Raising a lower bound with cutting planes, one fixed square at a time: 3 electrons in 3 orbitals of NC···H···H with H1 1.10 Å from C and 1.48 Å from H4

The reacting complex NC···H···H, with H1 1.10 Å from C and 1.48 Å from H4, in a straight line. We keep 3 electrons in 3 localized ROHF/cc-pVDZ orbitals of the doublet, and freeze the other 12. Filled in the mean field: 1 = σ(H1–C). Half filled: 2 = s(H4). Empty: 3 = σ*(H1–C).

Let a_p and b_p remove an up and a down electron from orbital p, and E_pq = a_p†a_q + b_p†b_q. Then H = Σ h_pq E_pq + ½ Σ (pq|rs) (E_pq E_rs − δ_qr E_ps) is defined by these rounded integrals, with h_pq = h_qp and (pq|rs) = (qp|rs) = (rs|pq). Any others are set to zero. That can drop small repulsion integrals, apart from their mean field, which we add to h. With that and the rounding, this H is only a model of the active space. Energies are in millihartree.
h11 = −1781, h22 = −1116, h33 = −821, h12 = 5, h13 = −44, h23 = −100
(11|11) = 694, (11|22) = 294, (11|33) = 655, (22|22) = 625, (22|33) = 344, (33|33) = 681
(12|12) = 18, (13|13) = 152, (23|23) = 35
(11|12) = −50, (11|13) = −9, (11|23) = 66, (22|12) = 45, (22|13) = 45, (22|23) = −74, (33|12) = −30, (33|13) = 34, (33|23) = 57
(12|13) = 32, (12|23) = −15, (13|23) = −12

E₀ is the lowest energy of this finite-basis H for 3 electrons with total spin 1/2. ⟨H⟩ is linear in the moments γ_pq = ⟨E_pq⟩ and Γ(pq|rs) = ⟨E_pq E_rs⟩ − δ_qr γ_ps, the spin-free one- and two-electron reduced density matrices (RDMs). As H is real, we can take the state to be real, with γ_pq = γ_qp and Γ(pq|rs) = Γ(rs|pq) = Γ(qp|sr). Minimizing ⟨H⟩ over all values of the moments that meet a chosen set of necessary conditions is a semidefinite program, and gives a lower bound (the variational 2-RDM method, or bootstrap).

Our operators are the excitations E_pq, the triplet excitations M_pq = √6 b_p†a_q, the singlet pairs S_pq = b_q a_p + b_p a_q, the triplet pairs T_pq = √6 a_q a_p, the hole pairs S† and T†, and c_p = √2 a_p and c†. The square roots only clear fractions. Averaging a state over all directions of its spin leaves γ and Γ unchanged, so we always do so, for trial states too. Then γ and Γ determine the averages of our operators' products. Normal ordering gives
⟨E_pq†E_rs⟩ = δ_pr γ_qs + Γ(qp|rs)
⟨M_pq†M_rs⟩ = 3δ_pr γ_qs − Γ(qp|rs) − 2Γ(qs|rp)
⟨S_pq†S_rs⟩ = Γ(pr|qs) + Γ(ps|qr)
⟨T_pq†T_rs⟩ = Γ(pr|qs) − Γ(ps|qr)
For holes, add 2δ_pq w_rs + 2δ_rs w_pq − δ_ps w_rq − δ_rq w_ps to each Γ(pq|rs), where w = δ − γ.

The N-representability conditions that we impose are:
- Sum rules, two for the number of electrons and one for the total spin: R = Σ γ_pp − 3, R_pq = Σ_r Γ(pq|rr) − 2γ_pq and V = Σ Γ(pq|qp) are zero.
- Box bounds: 0 ≤ γ_pp ≤ 2, 0 ≤ Γ(pp|qq) ≤ 4, and any other γ is within ±1 and Γ within ±2.
- ⟨A†A⟩ ≥ 0 for each single operator A above.
- The square O†O has ⟨O†O⟩ ≥ 0 for every real combination O of the operators in a chosen basis, so that their moment matrix ⟨A†B⟩ is positive semidefinite. It has a block for each type of operator, and the constant 1 counts as type E. Complete blocks give the P (S, T), Q (S†, T†) and G (E, M) conditions.

This H is small enough to diagonalize, so we do that first. To make a trial state, we take the main kets of the exact lowest state, and optimize and round their amplitudes. This trial state, which we don't normalize, gives an upper bound. In its kets, pq creates the singlet pair a_p†b_q† + a_q†b_p†, pp creates a_p†b_p†, and a lone p creates a_p†.
ψ = 200|11 2⟩ − 16|33 2⟩ + 5|22 3⟩ − 3|23 1⟩ − 2|33 1⟩
Its energy is U ≈ −3427.048, and its correlation energy, counted from its first ket, is 13.0. The orbitals hold 1.99, 1.00 and 0.01 electrons. By the gap we mean U minus the lower bound, and by a gain or loss a rise or fall of the lower bound. We also solve with complete blocks beforehand, and use that bound and E₀ to judge our progress and decide when to stop.

We start with these operators in the basis:
Complete blocks: S†, T†
The bound is then −3569.1.

Instead of enlarging the basis, we now add cutting planes: single conditions ⟨O†O⟩ ≥ 0, in which O has up to 4 terms with fixed coefficients. The most violated cut on a few operators is the lowest eigenvector of their moment matrix at the minimizer. We also try 1 − θ times that matrix plus θ times the trial state's, which favours an O that nearly annihilates ψ. The eigenvectors are scaled and rounded to integers.

If the square averages to −v at the minimizer and to s in ψ, then moving the minimizer a fraction v/(v + s) of the way to ψ satisfies the cut. So its gain has the ceiling gap × v/(v + s). At each step we search all the operators, in the basis or not, for small sets that give a violated cut, and shortlist up to ten by cheap estimates that use ψ. We make their cuts for θ = 0, 0.5, 0.8 and 0.95, and discard any that the minimizer satisfies. We try the rest by solving again, and keep the best. Those that we show or work through are picked afterwards: the winner, and a random sample that favours cuts from the same set. Choices are made before rounding, and ties or very near ties are broken arbitrarily. Gains, losses and computed bounds follow from the rounded gaps, so a very small gain or loss shows as zero. Moments, matrix entries, weights and other diagnostics are each rounded from unrounded values, so they can disagree in the last digits, or show as zero when small. Numbers are computed in floating point unless they are called proved. Proved bounds are rounded outwards, and the windows between them come from the printed numbers, as do percentages. By the minimizer we mean the optimal moments, taken near their analytic centre if they aren't unique.

The dual solution is a certificate: it writes ⟨H⟩ as the bound plus nonnegative terms, such as weighted squares. A term's slack is its value in ψ, so the slacks add up to the gap and show where the bound, or ψ, falls short. In a tight certificate, an operator's square can therefore have a large weight only if the operator nearly annihilates ψ. A certificate's split into squares isn't unique, so squares that we quote in different places can come from different splits.

Step 1. The gap is 142.1. We try 9 cuts, and show 4.
Terms with most slack, taking at most one from each block: the square of S23† + 0.5 S33† + 0.18 S11† − 0.12 S13† + … with weight 67 has 129.
The minimizer has Γ(22|23) = 0.55 (0.00 in ψ; coefficient −148 in ⟨H⟩, counting every term with this moment). For A = S22 and B = S23,
⟨A†A⟩ = 2Γ(22|22) = 0.04
⟨A†B⟩ = 2Γ(22|23) = 1.10, ⟨B†B⟩ = Γ(22|33) + Γ(23|32) = 0
In ψ, these entries are 0.00; 0.00, 0.01.
θ | O | ⟨O†O⟩ | in ψ | ceiling | gain
0 | A − B | −2.2 | <0.01 | 142 | 129.8
0.8 | E23 + E33 | −1.0 | 0.04 | 137 | 122.2
0.5 | 2 S23 − S22 + S33 | −7.8 | 0.06 | 141 | 119.6
0.95 | S23 + S33 | −2.1 | 0.04 | 139 | 127.4
We keep the square of S22 − S23. Since S23 takes an electron from the nearly empty σ*(H1–C), it nearly annihilates ψ, and its square averages to only 0.0079 there.

Step 2. The gap is 12.29. We try 12 cuts, and show 6.
The minimizer has Γ(13|32) = 0.16 (0.00 in ψ; coefficient −24 in ⟨H⟩). For A = S13 and B = S23,
⟨A†A⟩ = Γ(11|33) + Γ(13|31) = 0
⟨A†B⟩ = Γ(12|33) + Γ(13|32) = 0.168, ⟨B†B⟩ = Γ(22|33) + Γ(23|32) = 0.01
In ψ, these entries are 0.00032; 0.00042, 0.00787.
θ | O | ⟨O†O⟩ | in ψ | ceiling | gain
0 | A − B | −0.33 | 0.007 | 12.0 | 2.73
0.95 | 2A − B | −0.66 | 0.007 | 12.2 | 2.74
0.5 | M12 + M33 | −0.54 | 0.029 | 11.7 | 2.34
0.5 | M13 + M23 | −0.28 | 0.056 | 10.2 | 2.12
0.5 | S22 + S33 | −0.36 | 0.028 | 11.4 | 1.52
0.5 | T13 + T23 | −0.25 | 0.029 | 11.0 | 2.03
We keep the square of 2 S13 − S23. Since S13 takes an electron from the nearly empty σ*(H1–C), it nearly annihilates ψ, and its square averages to only 0.0003 there.

Step 3. The gap is 9.55. We try 19 cuts, and show 5.
Terms with most slack: the square of S11† + 0.75 S22† − 0.51 S12† − 0.23 S13† + … with weight 117 has 4.2; the square of T12† − 0.08 T13† − 0.07 T23† with weight 122 has 3.6.
The minimizer has Γ(23|23) = −0.11 (0.00 in ψ; coefficient 35 in ⟨H⟩). For A = S22 and B = S33,
⟨A†A⟩ = 2Γ(22|22) = 0.043
⟨A†B⟩ = 2Γ(23|23) = −0.22, ⟨B†B⟩ = 2Γ(33|33) = 0.03
In ψ, these entries are 0.0025; 0, 0.0258.
θ | O | ⟨O†O⟩ | in ψ | ceiling | gain
0 | A + B | −0.37 | 0.028 | 8.9 | 1.63
0.95 | 2A + B | −0.68 | 0.036 | 9.1 | 1.37
0.8 | 15 E23 − E21 | −2.5 | 1.7 | 5.7 | 0.46
0 | 9 M13 − M31 | −1.6 | 0.70 | 6.6 | 0.85
0.5 | M13 + M33 | −0.51 | 0.051 | 8.7 | 0.30
We keep the square of S22 + S33.

Step 4. The gap is 7.92. We try 24 cuts, and show 7.
The minimizer has Γ(13|33) = 0.09 (0.00 in ψ; coefficient 68 in ⟨H⟩). For A = M13 and B = M33,
⟨A†A⟩ = 3γ33 − 2Γ(11|33) − Γ(13|31) = 0.05
⟨A†B⟩ = −3Γ(13|33) = −0.274, ⟨B†B⟩ = 3γ33 − 3Γ(33|33) = 0.03
In ψ, these entries are 0.04; 0.004, 0.003.
θ | O | ⟨O†O⟩ | in ψ | ceiling | gain
0 | A + B | −0.47 | 0.051 | 7.1 | 0.42
0.95 | 3B + A | −1.3 | 0.09 | 7.4 | 0.39
0 | 3 E13 − 3 E33 + 2 E22 − E11 | −2.3 | 0.25 | 7.1 | 0.50
0 | 8 E13 + E31 | −0.54 | 0.32 | 5.0 | 0.83
0 | 8 M13 − M31 | −1.6 | 1.0 | 4.9 | 0.83
0.8 | 11 S33 + S11 | −4.3 | 0.11 | 7.7 | 1.40
0.95 | 3 S13 − S33 | −1.1 | 0.04 | 7.6 | 0.52
We keep the square of 11 S33 + S11. To see why S33 and S11 go together, note that S33|33 2⟩ = S11|11 2⟩. These kets have amplitudes −16 and 200 in ψ, so they cancel in S33 + 0.08 S11. Its square averages to 0.00040 in ψ, against 0.026 for S33 alone.

Step 5. The gap is 6.52. We try 17 cuts, and show 8.
Terms with most slack: the square of T12† − 0.12 T13† − 0.1 T23† with weight 83 has 3.6; the square of S12† − 0.9 S11† + 0.4 S13† + 0.16 S22† + … with weight 100 has 1.6.
The minimizer has Γ(13|33) = 0.08 (0.00 in ψ; coefficient 68 in ⟨H⟩). For A = E13, B = E33 and C = E31,
⟨A†A⟩ = γ33 + Γ(13|31) = 0.020
⟨A†B⟩ = Γ(13|33) = 0.083, ⟨B†B⟩ = γ33 + Γ(33|33) = 0.04
⟨A†C⟩ = Γ(13|13) = −0.196, ⟨B†C⟩ = γ13 + Γ(13|33) = 0.14, ⟨C†C⟩ = γ11 + Γ(13|31) = 1.98
In ψ, these entries are 0.0136; −0.0012, 0.027; −0.159, 0.0125, 1.99.
θ | O | ⟨O†O⟩ | in ψ | ceiling | gain
0 | 5A − 4B + C | −3.3 | 1.1 | 4.9 | 0.89
0.5 | 7A − 5B + C | −6.0 | 1.1 | 5.5 | 1.22
0.8 | 9A − 5B + C | −7.8 | 0.89 | 5.9 | 1.40
0.95 | 11A − 2B + C | −4.0 | 0.25 | 6.1 | 1.68
0.95 | 2 E22 − E11 + E13 − E33 | −0.45 | 0.020 | 6.2 | 1.38
0.8 | 2 M33 + M13 | −0.93 | 0.068 | 6.1 | 1.41
0.8 | 8 S13 − 8 S33 − S11 | −23 | 0.4 | 6.4 | 1.97
0.8 | 2 S13 − S33 | −0.62 | 0.037 | 6.2 | 1.41
We keep the square of 8 S13 − 8 S33 − S11.

Step 6. The gap is 4.55. We try 19 cuts, and show 7.
Terms with most slack: the square of S12† − 0.32 S11† − 0.32 S13† + 0.18 S22† + … with weight 133 has 2.4; the square of E23 with weight 91 has 0.7.
The minimizer has Γ(12|23) = 0.10 (0.02 in ψ; coefficient −30 in ⟨H⟩) and Γ(23|32) = −0.017 (−0.007 in ψ; coefficient 35 in ⟨H⟩). For A = E23 and B = E21,
⟨A†A⟩ = γ33 + Γ(23|32) = 0
⟨A†B⟩ = γ13 + Γ(12|23) = 0.1315, ⟨B†B⟩ = γ11 + Γ(12|21) = 1.00
In ψ, these entries are 0.0074; 0.031, 0.99.
θ | O | ⟨O†O⟩ | in ψ | ceiling | gain
0 | 7A − B | −0.84 | 0.92 | 2.17 | 0.68
0.5 | 10A − B | −1.6 | 1.1 | 2.70 | 0.94
0.8 | 14A − B | −2.7 | 1.6 | 2.86 | 0.97
0.95 | 18A − B | −3.7 | 2.3 | 2.81 | 0.91
0.8 | 35 M13 − 3 M31 + M22 + M32 | −21 | 4.5 | 3.7 | 1.66
0.95 | 35 S33 + 6 S23 + 3 S11 − S12 | −14 | 0.3 | 4.5 | 0.90
0.95 | 18 S23 − S12 | −3.7 | 2.4 | 2.76 | 0.82
We keep the square of 35 M13 − 3 M31 + M22 + M32. Note that M13|33 2⟩ = −M31|11 2⟩. These kets have amplitudes −16 and 200 in ψ, so they cancel in M13 − 0.08 M31. Its square averages to 0.0028 in ψ, against 0.041 for M13 alone.

Step 7. The gap is 2.888. We try 17 cuts, and show 7.
Terms with most slack: the square of S12† − 0.79 S11† + 0.27 S22† + 0.23 S13† + … with weight 54 has 0.9; the square of M13 − 0.09 M31 + 0.03 M22 + 0.03 M32 with weight 142 has 0.5.
The minimizer has Γ(12|23) = 0.10 (0.02 in ψ; coefficient −30 in ⟨H⟩). For A = E23 and B = E21,
⟨A†A⟩ = γ33 + Γ(23|32) = 0.001
⟨A†B⟩ = γ13 + Γ(12|23) = 0.141, ⟨B†B⟩ = γ11 + Γ(12|21) = 1.00
In ψ, these entries are 0.0074; 0.031, 0.993.
θ | O | ⟨O†O⟩ | in ψ | ceiling | gain
0 | 6A − B | −0.66 | 0.89 | 1.23 | 0.144
0.5 | 9A − B | −1.5 | 1.0 | 1.73 | 0.217
0.8 | 14A − B | −2.8 | 1.6 | 1.84 | 0.198
0.95 | 18A − B | −3.8 | 2.3 | 1.80 | 0.160
0.8 | 36 M13 − 3 M31 − M21 + M22 | −14 | 1.2 | 2.66 | 0.786
0 | 40 S13 − S11 | −2.5 | 2.1 | 1.57 | 0.094
0.8 | 14 S23 − S12 | −2.5 | 1.7 | 1.72 | 0.153
We keep the square of 36 M13 − 3 M31 − M21 + M22.

Step 8. The gap is 2.102. We try 20 cuts, and show 8.
Slack in each block or other part of the certificate, leaving out any that rounds to zero: box bounds 0.02, single operators 0.18, cuts 0.96, S† 0.62, T† 0.32.
The minimizer has Γ(12|31) = −0.007 (0.000 in ψ; coefficient 64 in ⟨H⟩) and Γ(12|13) = −0.046 (−0.025 in ψ; coefficient 64 in ⟨H⟩). For A = E13, B = E12 and C = E31,
⟨A†A⟩ = γ33 + Γ(13|31) = 0.01466
⟨A†B⟩ = γ23 + Γ(12|31) = −0.0055, ⟨B†B⟩ = γ22 + Γ(12|21) = 0.0066
⟨A†C⟩ = Γ(13|13) = −0.1545, ⟨B†C⟩ = Γ(12|13) = −0.046, ⟨C†C⟩ = γ11 + Γ(13|31) = 1.98
In ψ, these entries are 0.0136; 0.0021, 0.008; −0.159, −0.025, 1.99.
θ | O | ⟨O†O⟩ | in ψ | ceiling | gain
0 | 9A + 8B + C | −0.72 | 0.64 | 1.11 | 0.123
0.5 | 10A + 6B + C | −0.62 | 0.41 | 1.27 | 0.132
0.8 | 12A + 3B + C | −0.23 | 0.21 | 1.10 | 0.043
0 | 11 E13 + 9 E12 + E31 − E32 | −1.6 | 1.2 | 1.20 | 0.299
0.5 | 10 S33 + 8 S23 + S11 − S12 | −4.9 | 0.74 | 1.83 | 0.777
0 | 38 S13 − S11 | −2.5 | 2.2 | 1.12 | 0.079
0 | 11 S33 + 9 S22 + S11 | −2.4 | 0.31 | 1.86 | 0.194
0.95 | 12 S33 + S11 + S23 | −0.29 | 0.082 | 1.64 | 0.013
We keep the square of 10 S33 + 8 S23 + S11 − S12.

Step 9. The gap is 1.325. We try 16 cuts, and show 6.
Terms with most slack: the square of S33 + 0.8 S23 + 0.1 S11 − 0.1 S12 with weight 52 has 0.39; the square of S22 + S33 with weight 8.5 has 0.24; the square of M13 − 0.08 M31 − 0.03 M21 + 0.03 M22 with weight 189 has 0.17.
The minimizer has Γ(13|32) = 0.0010 (−0.0015 in ψ; coefficient −24 in ⟨H⟩) and Γ(11|33) = 0 (0.0006 in ψ). For A = S13 and B = S23,
⟨A†A⟩ = Γ(11|33) + Γ(13|31) = 0
⟨A†B⟩ = Γ(12|33) + Γ(13|32) = 0.0025, ⟨B†B⟩ = Γ(22|33) + Γ(23|32) = 0.010
In ψ, these entries are 0.00032; 0.00042, 0.008.
θ | O | ⟨O†O⟩ | in ψ | ceiling | gain
0 | 4A − B | −0.010 | 0.010 | 0.66 | 0.026
0.5 | 5A − B | −0.015 | 0.012 | 0.74 | 0.031
0.8 | 7A − B | −0.025 | 0.018 | 0.77 | 0.036
0.95 | 9A − B | −0.035 | 0.026 | 0.76 | 0.039
0 | 12 S33 + 11 S22 + S11 | −2.7 | 0.36 | 1.17 | 0.162
0.95 | 7 S22 − 4 S23 + S33 | −0.21 | 0.014 | 1.24 | 0.205
We keep the square of 7 S22 − 4 S23 + S33.

Step 10. The gap is 1.120. We try 22 cuts, and show 7.
The minimizer has Γ(33|33) = 0.008 (0.013 in ψ) and Γ(13|33) = 0.0007 (−0.0012 in ψ; coefficient 68 in ⟨H⟩). For A = S13, B = S33 and C = S11,
⟨A†A⟩ = Γ(11|33) + Γ(13|31) = 0
⟨A†B⟩ = 2Γ(13|33) = 0.0013, ⟨B†B⟩ = 2Γ(33|33) = 0.0156
⟨A†C⟩ = 2Γ(11|13) = 0.047, ⟨B†C⟩ = 2Γ(13|13) = −0.2534, ⟨C†C⟩ = 2Γ(11|11) = 3.98
In ψ, these entries are 0.00032; −0.0024, 0.0258; 0.0298, −0.3176, 3.97.
θ | O | ⟨O†O⟩ | in ψ | ceiling | gain
0 | 12A − 12B − C | −1.4 | 0.08 | 1.06 | 0.081
0.5 | 12A − 11B − C | −1.2 | 0.07 | 1.06 | 0.078
0.8 | 14A − 11B − C | −1.4 | 0.07 | 1.07 | 0.080
0.95 | 21A − 11B − C | −2.3 | 0.10 | 1.07 | 0.082
0.5 | 35 M13 + 30 M33 − 3 M31 + M22 | −12 | 5.9 | 0.75 | 0.056
0 | 12 M13 + 12 M33 − M31 | −1.4 | 0.84 | 0.70 | 0.052
0.95 | 40 S33 + 6 S22 + 3 S11 − S12 | −6.5 | 0.28 | 1.07 | 0.032
We keep the square of 21 S13 − 11 S33 − S11.

Step 11. The gap is 1.038. We try 22 cuts, and show 8.
The minimizer has Γ(33|33) = 0.009 (0.013 in ψ). For A = S33, B = S11 and C = S12,
⟨A†A⟩ = 2Γ(33|33) = 0.01712
⟨A†B⟩ = 2Γ(13|13) = −0.2695, ⟨B†B⟩ = 2Γ(11|11) = 3.98
⟨A†C⟩ = 2Γ(13|23) = 0.047, ⟨B†C⟩ = 2Γ(11|12) = 0.016, ⟨C†C⟩ = Γ(11|22) + Γ(12|21) = 0.99
In ψ, these entries are 0.025805; −0.3176, 3.97; 0.0198, 0, 0.99.
θ | O | ⟨O†O⟩ | in ψ | ceiling | gain
0 | 29A + 2B − C | −2.7 | 0.58 | 0.85 | 0.070
0.5 | 26A + 2B − C | −2.1 | 0.25 | 0.93 | 0.057
0.8 | 38A + 3B − C | −3.6 | 0.06 | 1.02 | 0.050
0.95 | 40A + 3B − C | −4.3 | 0.20 | 0.99 | 0.058
0.5 | 4 M11 − M12 | −0.027 | 0.022 | 0.57 | 0.043
0 | 40 M13 − 3 M31 − M21 + M32 | −3.7 | 2.4 | 0.63 | 0.040
0.8 | 37 S33 + 12 S22 + 3 S11 − S12 | −7.6 | 0.41 | 0.98 | 0.020
0.8 | 7 S13 − S23 | −0.021 | 0.018 | 0.56 | 0.032
We keep the square of 29 S33 + 2 S11 − S12.

Steps 12 to 23, showing only what we keep:
step | gap | θ | O | ⟨O†O⟩ | in ψ | ceiling | gain
12 | 0.968 | 0 | 40 M13 − 3 M31 − M21 + M22 | −2.0 | 1.2 | 0.61 | 0.074
13 | 0.894 | 0.5 | 40 M11 − 22 M33 − 11 M12 + M31 | −7.2 | 3.2 | 0.62 | 0.082
14 | 0.812 | 0.5 | 3 S22 + 2 S13 − 2 S23 | −0.025 | 0.010 | 0.58 | 0.012
15 | 0.800 | 0.8 | 5 T13 − T23 | −0.036 | 0.010 | 0.63 | 0.066
16 | 0.734 | 0.8 | 36 S33 + 12 S22 + 3 S11 − S12 | −4.4 | 0.47 | 0.66 | 0.031
17 | 0.703 | 0 | 11 S13 + S33 | −0.018 | 0.012 | 0.42 | 0.013
18 | 0.690 | 0.8 | 10 S13 − S23 | −0.019 | 0.032 | 0.257 | 0.017
19 | 0.673 | 0 | 34 S33 + 15 S23 + 3 S11 − 2 S12 | −1.5 | 2.1 | 0.280 | 0.022
20 | 0.651 | 0.5 | 40 S13 − 12 S23 + S12 | −0.84 | 1.5 | 0.234 | 0.021
21 | 0.630 | 0.8 | 6 T13 − T23 | −0.0045 | 0.014 | 0.153 | 0.014
22 | 0.616 | 0 | 17 S13 + S33 | −0.013 | 0.038 | 0.157 | 0.005
23 | 0.611 | 0 | 40 S13 − 8 S33 − S11 | −0.37 | 0.20 | 0.40 | 0.013

With 23 cuts, the bound is −3427.646 and the gap is 0.598. We stop here, because our limited search finds no candidate that gains much, though a wider one might. These are the cuts' weights in the final certificate, and what each is now worth:
step | gain when added | weight now | loss if removed now
1 | 129.8 | 0 | 0.000
2 | 2.74 | 0 | 0.000
3 | 1.63 | 0 | 0.000
4 | 1.40 | 0 | 0.000
5 | 1.97 | 0 | 0.000
6 | 1.66 | 0 | 0.000
7 | 0.786 | 0.052 | 0.043
8 | 0.777 | 0 | 0.000
9 | 0.205 | 1.2 | 0.046
10 | 0.082 | 0 | 0.000
11 | 0.070 | 0 | 0.000
12 | 0.074 | 0.10 | 0.154
13 | 0.082 | 0 | 0.000
14 | 0.012 | 1.9 | 0.033
15 | 0.066 | 0 | 0.000
16 | 0.031 | 0 | 0.000
17 | 0.013 | 0 | 0.000
18 | 0.017 | 0.73 | 0.007
19 | 0.022 | 0.046 | 0.062
20 | 0.021 | 0.034 | 0.022
21 | 0.014 | 3.4 | 0.011
22 | 0.005 | 0.44 | 0.004
23 | 0.013 | 0.051 | 0.013
Putting the cuts' terms into the basis instead (16 more operators), so that the solver can choose the coefficients, leaves a gap of 0.216.

Completing every block, which gives all of P, Q and G, would leave a gap of 0.204. Adding the T1 and T2 conditions as well, ⟨O†O + OO†⟩ ≥ 0 for every cubic O, would leave 0.087.

For a proof in whole numbers, we take the conditions that we chose, and leave out operators or split blocks wherever that loses little. We then search for whole numbers near their sum-of-squares certificate for 400⟨H⟩, by lattice reduction and simulated annealing, having found nothing good enough for 20⟨H⟩, 40⟨H⟩ or 100⟨H⟩. Each Gram matrix Z below is given by its lower triangle. It is positive semidefinite, since in Gaussian elimination every pivot is positive, and so Σ Z_AB ⟨A†B⟩ ≥ 0.

S13†: 75632
S11†: −11813 31719
S22†: −7626 1800 16963
S12†: 15624 −14017 4777 10808
S33†: −785 2530 98 −1108 203
S23†: −327 2029 −57 −894 163 134
Pivots: 75632, 29874, 16182, 412, 0.80, 0.46

T13†: 13173
T12†: 3400 932
T23†: 33 14 1
Pivots: 13173, 54, 0.37

Single squares, with |O|² = O†O: 24|36 M13 − 3 M31 − M21 + M22|² + 37|40 M13 − 3 M31 − M21 + M22|² + 486|7 S22 − 4 S23 + S33|² + 771|3 S22 + 2 S13 − 2 S23|² + 19|34 S33 + 15 S23 + 3 S11 − 2 S12|² + 19|40 S13 − 12 S23 + S12|² + 236|17 S13 + S33|² + 23|40 S13 − 8 S33 − S11|² + 1294|6 T13 − T23|²
Sum rules: −305874 R + 76329 R11 + 16524 R12 + 43732 R13 + 29558 R22 + 13964 R23 + 88742 R33 − 1355 V
Subtract the averages of all these from 400⟨H⟩. For example, these coefficients of 400⟨H⟩ split as follows:
γ13: −35200 = 52180 (S†) + 84 (T†) − 87464 (sum rules)
γ23: −80000 = −31672 (S†) − 20400 (T†) − 27928 (sum rules)
Γ(12|13): 25600 = 17484 (single squares) + 8116 (S†)
Γ(12|21): 7200 = 34 (single squares) + 10808 (S†) − 932 (T†) − 2710 (sum rules)
Γ(12|23): −12000 = −10240 (single squares) − 1788 (S†) + 28 (T†)
Γ(13|13): 60800 = 50680 (single squares) + 10120 (S†)
Γ(13|22): 36000 = −5918 (single squares) − 1788 (S†) − 28 (T†) + 43732 (sum rules) + 2 (remainder)
Γ(22|23): −59200 = −72936 (single squares) − 228 (S†) + 13964 (sum rules)
The remainder is −1370946 − 67γ11 − 2γ12 + 146γ33 + 4758Γ(11|33) + 2Γ(12|22) − 2Γ(12|31) + 2Γ(13|22) + 1548Γ(22|22) + 91Γ(33|33), which by the box bounds is at least −1371094.
So E₀ ≥ −1371094/400. The computed bound was −3427.646, so this shorter proof gives up 0.089.

With the trial state, we have proved −3427.735 ≤ E₀ ≤ −3427.048, a window of 0.687, or 5.3% of ψ's correlation energy. Our earlier diagonalization gave E₀ ≈ −3427.135, so the lower bound is off by 0.600 and the upper by 0.087.